Ground-state bootstrap of a loop of four Josephson junctions

Superconducting islands 1, 2 and 3 and the ground, 0, are joined by the junctions 1–0, 1–3, 2–0 and 2–3 (area 2, flux phase π/2). A junction of the default area, 1, has capacitance C and Josephson energy 6, in units of e²/2C. H = 4nᵀc⁻¹n + V, where c is the capacitance matrix in units of C, nⱼ = −i ∂/∂φⱼ counts Cooper pairs, with no cut-off, and
  V = −6 cos φ₁ − 6 cos φ₂ − 6 cos(φ₁ − φ₃) + 12 sin(φ₂ − φ₃).
Bound the ground energy E₀ on both sides.

Bounds, including derived ones, are rounded outwards (lower ones down, upper ones up). Gaps and growth factors come from the printed numbers.

Here c = [2, 0, −1; 0, 3, −2; −1, −2, 3], so the charging energy is (20n₁² + 16n₁n₂ + 24n₁n₃ + 20n₂² + 32n₂n₃ + 24n₃²)/7. For an angle θ, write i[H, θ] = 2κm with [θ, m] = i, and V′ = i[m, V]. The stationarity of m sin tθ is the recursion 2κt⟨m cos tθ m⟩ = ⟨V′ sin tθ⟩ − ½κt³⟨cos tθ⟩. For instance, at t = 1:
  θ = φ₁: κ = 20/7, m = n₁ + 0.4n₂ + 0.6n₃, V′ = 6 sin φ₁ + 2.4 sin φ₂ + 2.4 sin(φ₁ − φ₃) − 2.4 cos(φ₂ − φ₃)
    ⟨m cos θ m⟩ = 0.525 − 0.25⟨cos φ₁⟩ + 0.21⟨cos φ₃⟩ − 0.525⟨cos 2φ₁⟩ − 0.21⟨cos(φ₁ + φ₂)⟩ + 0.21⟨cos(φ₁ − φ₂)⟩ − 0.21⟨cos(2φ₁ − φ₃)⟩ − 0.21⟨sin(φ₁ + φ₂ − φ₃)⟩ − 0.21⟨sin(φ₁ − φ₂ + φ₃)⟩
  θ = φ₁ − φ₃: κ = 20/7, m = 0.4n₁ − 0.4n₂ − 0.6n₃, V′ = 2.4 sin φ₁ − 2.4 sin φ₂ + 6 sin(φ₁ − φ₃) + 2.4 cos(φ₂ − φ₃)
    ⟨m cos θ m⟩ = 0.525 + 0.21⟨cos φ₃⟩ − 0.25⟨cos(φ₁ − φ₃)⟩ + 0.21⟨sin(φ₁ − φ₂)⟩ − 0.21⟨cos(2φ₁ − φ₃)⟩ + 0.21⟨cos(φ₁ + φ₂ − φ₃)⟩ − 0.21⟨cos(φ₁ − φ₂ − φ₃)⟩ − 0.525⟨cos(2φ₁ − 2φ₃)⟩ + 0.21⟨sin(φ₁ + φ₂ − 2φ₃)⟩

For a real periodic F, H is the local energy ε = (H exp F)/exp F plus a positive form in the operators ∂ⱼ − ∂ⱼF. Take
  F = 0.8 cos φ₁ + 0.8 cos φ₂ + 0.8 cos(φ₁ − φ₃) − 1.6 sin(φ₂ − φ₃)
  ∂₁F = −0.8 sin φ₁ − 0.8 sin(φ₁ − φ₃)
  ∂₂F = −0.8 sin φ₂ − 1.6 cos(φ₂ − φ₃)
  ∂₃F = 0.8 sin(φ₁ − φ₃) + 1.6 cos(φ₂ − φ₃)
  ε = (−864 − 650 cos φ₁ − 650 cos φ₂ − 128 cos φ₃ − 128 sin φ₃ + 160 cos 2φ₁ + 128 cos(φ₁ + φ₂) − 650 cos(φ₁ − φ₃) − 128 cos(φ₁ − φ₂) − 128 sin(φ₁ − φ₂) + 160 cos 2φ₂ + 1620 sin(φ₂ − φ₃) + 128 cos(2φ₁ − φ₃) − 128 cos(φ₁ + φ₂ − φ₃) + 128 sin(φ₁ + φ₂ − φ₃) + 128 sin(φ₁ − φ₂ + φ₃) + 128 cos(φ₁ − φ₂ − φ₃) − 128 sin(2φ₂ − φ₃) + 160 cos(2φ₁ − 2φ₃) − 128 sin(φ₁ + φ₂ − 2φ₃) − 384 cos(2φ₂ − 2φ₃))/175
A sum of squares proves ε ≥ −19.6, so E₀ ≥ −19.6.

At level L, an operator O combines products of up to L of V's exponentials, and of up to L − 1 with one nⱼ. Every state has ⟨O†O⟩ ≥ 0, and the ground state is stationary and has ⟨O†[H, O]⟩ ≥ 0 too. The least and greatest ⟨H⟩ that they allow bound E₀, by exactly checked semidefinite duals. The gap is from the lower bound to the best trial energy, relative to the zero-point energy, E₀ − min V ≈ 9.46.

L | operators | lower, from ⟨O†O⟩ alone | lower | upper | gap | seconds
1 | 12 | −19.25 | −19.10 | none | 0.068 | 0.1
2 | 62 | −18.491 | −18.468 | −14.56 | 0.0012 | 40

Trial states give E₀ ≤ −14.70 (a product state) and E₀ ≤ −18.457 (all |nⱼ| ≤ 9). With constraints left out at level 2:

restriction | lower | distance from the best trial energy grows by
no exponential multiplies an nⱼ | −18.59 | ×12
no new operator uses φ₁ − φ₃ | −18.489 | ×2.9
no new operator uses φ₂ | −18.489 | ×2.9

The constraints bound other means too. The last two columns are uncertified.

mean of | certified at level 2, with ⟨H⟩ ≤ the trial energy | an optimum of ⟨O†O⟩ ≥ 0 at level 1 | product state
cos φ₁ | [0.6992, 0.7041] | 0.71 | 0.74
cos(φ₁ − φ₃) | [0.6992, 0.7041] | 0.71 | 0.58
cos φ₂ | [0.6992, 0.7041] | 0.71 | 0.78
sin(φ₂ − φ₃) | [−0.8563, −0.8546] | −0.85 | −0.68

With a flux phase of 0 on junction 2–3 instead, level 2 and a trial state put E₀ in [−20.1149, −20.1060], lower by at least 1.63. With a flux phase of π on junction 2–3 instead, level 2 and a trial state put E₀ in [−14.389, −14.366], higher by at least 4.06. The harmonic approximation min V + ½Σω, with min V ≈ −27.917 and ω ≈ 6.57, 6.57, 6.81, gives −17.942, which is provably too high.